The quadrupole moment Θ_xx of dibenzothiophene from density matrices under an energy cap

Dibenzothiophene, C₁₂H₈S, has the SMILES c1ccc2c(c1)sc1ccccc12, whose order numbers its heavy atoms. It is held planar, with these (y, z) in Å and their images under y → −y: C1 (−3.49, 0.26), C2 (−2.99, −1.05), C3 (−1.61, −1.28), C4 (−0.73, −0.19), C5 (−1.24, 1.13), C6 (−2.62, 1.35), S7 (0, 2.32). Hydrogens lie on the outer bisectors, with C–H = 1.09 Å. Ĥ is the Coulomb Hamiltonian of 8 of its 14 valence π electrons (88 electrons in all are frozen) in 8 orbitals: π₄² π₅² π₆² π₇² of Hartree–Fock (RHF) in 6-31G, and the lowest 4 of the 6 virtual π combinations closest to the STO-3G space. Its rounded integrals define a finite-basis problem, not the continuum one. Energies are in mEh, with totals counted from E(RHF) = −856.404 Eh. The Fock levels are π₄ −387 (16% each on C13 and C4), π₅ −352, π₆ −299 (17% each on C1 and C10), π₇ −292 (34% on S7), π₈ 168 (16% each on C1 and C10), π₉ 213 (14% each on C11 and C2), π₁₀ 231 (14% each on C5 and C8) and π₁₁ 277 (18% each on C1 and C10). Percentages are uncertified weights of orbitals on atoms and, below, of vectors in excitations i → a of the RHF determinant (only the largest are listed).

ψ is the lowest of 900 ¹A₁ states (in C₂v), and A is the quadrupole moment Θ_xx, ½Σq(3x² − r²) over all charges q, about the centre of nuclear charge (in ea₀²). Operators are projected on these states. Enclose ⟨A⟩ in ψ by semidefinite programs over the 580 elements of the one- and two-electron density matrices, given the electron number N, the spin S and an upper bound U on the energy. Bounds are rounded outwards. Widths are taken from the printed bounds; other table entries, intermediate steps and diagnostics use unrounded values.

The one-electron matrix of A has the rounded eigenvalues 5.15, 5.18, 5.64, 6.2, 14.51, 15.81, 15.91, 16.8, and the nuclei and frozen electrons add −93.53. Filling the unrounded ones from either end with 4 pairs gives A₋ = −49.2 ≤ A ≤ A₊ = 32.6. Shell by shell, RHF gives −93.526 (nuclei and frozen electrons) + 2×10.438 (π₄) + 2×10.282 (π₅) + 2×10.124 (π₆) + 2×9.330 (π₇) ≈ −13.18. Every state has ⟨O†O⟩ ≥ 0 for O ~ aa (D), a†a† (Q) and a†a (G), and ⟨O†O + OO†⟩ ≥ 0 for aaa (T1) and a†aa (T2). For O ~ a†a that keep its spin and spatial symmetry, the eigenstate ψ also obeys 12 Brillouin equations ⟨[Ĥ, O]⟩ = 0 (B) and, being the lowest, stability, ⟨[O†, [Ĥ, O]]⟩ ≥ 0 (St). So ⟨A⟩ lies between the extremes of A over all density matrices that pass these tests and have ⟨Ĥ⟩ ≤ U; no gap is needed. With U = −61.65, from full CI, verified dual solutions give these intervals, whose widths are in units of 0.208, the distance from RHF's −13.179 to the uncertified true −12.971:
conditions | largest block | seconds | energy ≥ | ⟨A⟩ | width
D and occupations ≤ 2 | 20 | 0.54 | −1606 | [−48.3, 32.6] | 390
DQ | 20 | 0.68 | −670 | [−25.8, 3.9] | 140
DQG | 32 | 1.2 | −68.3 | [−15.8, −10.1] | 27
DQG + B | 32 | 1.2 | −68.3 | [−13.32, −12.49] | 4.0
DQG + T1 + T2 | 256 | 41 | −61.87 | [−13.5, −12.4] | 5.3
DQG + T1 + T2 + B | 256 | 33 | −61.87 | [−13.013, −12.925] | 0.42

B removes 85% of the DQG width. It cannot raise the energy bound, since the relaxed set is closed under orbital rotations. T1 and T2 take the distance from that bound to U from 6.65 to 0.22, for which a square-root law predicts a width of 5.7×√(0.22/6.65) ≈ 1.0; it is 1.1. Keeping occupations between 0 and 2, DQG + B gives [−13.5, −12.2] without D, [−13.5, −12.3] without Q and [−17.2, −0.7] without G.

On states of this N and S, with the squares O†O sorted by O's spin, the DQG certificates read, with rounded multipliers, A + 15.8 ⪰ 0.211(U − Ĥ) + squares, whose mean in ψ includes 59% from singlet G, 22% from triplet G and 9.5% from singlet D; and −10.1 − A ⪰ 0.212(U − Ĥ) + squares, whose mean in ψ includes 57% from singlet G, 23% from triplet G and 9.1% from singlet D. DQG's extreme one-electron density matrices (uncertified) differ most in:
element | of A | at the minimum | in ψ | at the maximum
π₅–π₉ | 5.23 | −0.076 | 0.001 | 0.067
π₄–π₈ | 5.13 | −0.069 | 0.011 | 0.070
π₇–π₁₀ | 4.33 | −0.063 | −0.005 | 0.071
π₆–π₁₁ | 5.13 | −0.061 | −0.004 | 0.071
The minimum has |⟨[Ĥ, O]⟩| = 94 for the rotation of π₅ into π₉, and a violated doublet T2 condition, led by a†(π₁₀) a(π₉) a(π₅). The maximum has |⟨[Ĥ, O]⟩| = 94 for the rotation of π₅ into π₉, and a violated doublet T2 condition, led by a†(π₁₀) a(π₉) a(π₅).

Looser caps give these intervals, beside the extremes over genuine states under the same cap:
cap U | all ¹A₁ states (uncertified) | DQG | DQG + B | DQG + B + St
none | – | [−49.2, 32.6] | [−28.3, 16.5] | [−21.5, 3.5]
0 (RHF) | [−21.5, −4.3] | [−21.9, −3.9] | [−14.2, −11.1] | [−14.2, −11.1]
−58.0 (CISD) | [−15.1, −10.9] | [−16.4, −9.4] | [−13.4, −12.3] | [−13.4, −12.3]
−61.65 (full CI) | [−13.07, −12.87] | [−15.8, −10.1] | [−13.32, −12.49] | [−13.32, −12.49]

Under the RHF and CISD caps, DQG + B gives a narrower interval than perfect knowledge of which density matrices belong to states would. With no cap, B and St leave 31% of DQG's interval, and B alone 55%. The RHF value, −13.17904, is first excluded by DQG + T1 + T2 + B, and that proves that correlation in this space raises ⟨A⟩ by 0.166 to 0.255 ea₀². ⟨A⟩ is negative, as DQG is the first to prove.